Freezing one spin at a time: a lower bound for maleic anhydride in the Hubbard model

The molecule is C₄H₂O₃, with the SMILES O=C1C=CC(=O)O1. Its seven heavy atoms, numbered in that order, have one π orbital each, and the seven bonds are 1–2–3–4–5–6, 2–7 and 5–7. The Hamiltonian is H = −t Σ hᵢⱼ + Σ εᵢnᵢ + U Σ nᵢ↑nᵢ↓, where hᵢⱼ = Σσ (c†ᵢσ cⱼσ + h.c.) hops along a bond. Here t = 1 and U = 3, so energies are in units of t. The site energy εᵢ is −1 on oxygens 1 and 6, −3.5 on oxygen 7, and 0 elsewhere.

We bound E₀, the lowest energy of this finite lattice model with eight π electrons, from below using only 7×7 matrices.

Bounds are rounded outwards (lower ones down, upper ones up), unless marked “about”. Gaps and percentages come from the printed numbers.

The Hückel levels are −4.0825, −1.7321, −1.7081, −1, 0, 1.2906 and 1.7321, so eight free electrons close a shell below a gap of 1.0000. Minimizing the one-body part and the interaction separately gives about −14.05. From above, the best determinant found, which breaks spin symmetry with |n↑ − n↓| up to 0.69, gives −9.811 and a Lanczos vector of spin 0 over 1225 determinants gives E₀ ≤ −10.487, a correlation energy of 0.676.

Every multiplet has a state with four electrons of each spin. Write H = H↑ + H↓, where H↑ has the up spins' one-body terms and half of the interaction. The down electrons don't move in H↑ (a Falicov–Kimball model), so its minimum is found by freezing them on four atoms, raising those by 1.5, and filling the lowest four levels. H↓ has the same minimum. There are 35 patterns, in 19 symmetry classes, and all were bounded in interval arithmetic in <0.01 s. These are the lowest eight and the highest two. A bond is cut if just one of its ends holds a frozen electron.

frozen on | equivalent patterns | bonds cut | moving electrons there | energy ≥
{2, 3, 4, 5} | 1 | 4 | 1.23 | −6.4679
{1, 2, 3, 5} | 2 | 5 | 1.37 | −6.1728
{1, 2, 4, 5} | 2 | 5 | 1.43 | −6.0819
{2, 3, 5, 7} | 2 | 4 | 1.46 | −5.9423
{1, 3, 4, 5} | 2 | 4 | 1.53 | −5.9075
{1, 2, 3, 4} | 2 | 2 | 1.56 | −5.7964
{1, 2, 4, 6} | 2 | 5 | 1.68 | −5.5636
{2, 3, 4, 7} | 2 | 3 | 1.76 | −5.5213
{1, 3, 6, 7} | 2 | 6 | 2.14 | −4.7593
{1, 2, 6, 7} | 2 | 3 | 2.34 | −4.6837

With {2, 3, 4, 5} frozen, the filled levels are −3.913, −1.381, −1.315 and 0.141, and the next is 1.192. Before rounding, the filled levels add up to the table's first energy, so E₀ ≥ 2×(−6.4679) = −12.9358. That closes 31% of the distance from −14.05 to the upper bound and leaves 362% of the correlation energy.

Nothing yet makes the frozen and the moving electrons share one density, as the two spins do at Sᶻ = 0 in any multiplet. Adding Σ wᵢ(nᵢ↑ − nᵢ↓) to H↑ and subtracting it from H↓ leaves H unchanged, and keeps the halves mirror images. A moving electron now pays wᵢ and a frozen one −wᵢ. The table gives mean densities per spin and atom for the pattern above, each rounded on its own, and tuned values of w, with w₁ = 0.

equivalent atoms | frozen | moving | trial state | w
1, 6 | 0 | 0.90 | 0.59 | 0
2, 5 | 1 | 0.20 | 0.46 | −0.51
3, 4 | 1 | 0.42 | 0.49 | −0.4
7 | 0 | 0.96 | 0.91 | 0.17

lowest patterns now | bonds cut | filled levels' sum ≥ | Σw over the pattern | energy ≥
{1, 3, 6, 7} | 6 | −5.6160 | −0.23 | −5.3860
{1, 3, 5, 7} | 6 | −6.1254 | −0.74 | −5.3854
{1, 2, 4, 6} | 5 | −6.2947 | −0.91 | −5.3847
{1, 3, 4, 6} | 4 | −6.1298 | −0.8 | −5.3298
{1, 2, 3, 6} | 3 | −6.2239 | −0.91 | −5.3139
{1, 2, 3, 5} | 5 | −6.7019 | −1.42 | −5.2819

So E₀ ≥ 2×(−5.3860) = −10.7720, and the gap shrinks by 88%, to 42% of the correlation energy. For other electron numbers N the same steps give:

U | N | a lowest pattern at w = 0 | bonds cut | E₀ ≥ | with tuned w | E₀ ≤ (determinant)
3 | 6 | {2, 3, 4} | 3 | −13.865 | −11.544 | −10.739
3 | 10 | {1, 2, 3, 4, 5} | 3 | −7.737 | −6.439 | −5.757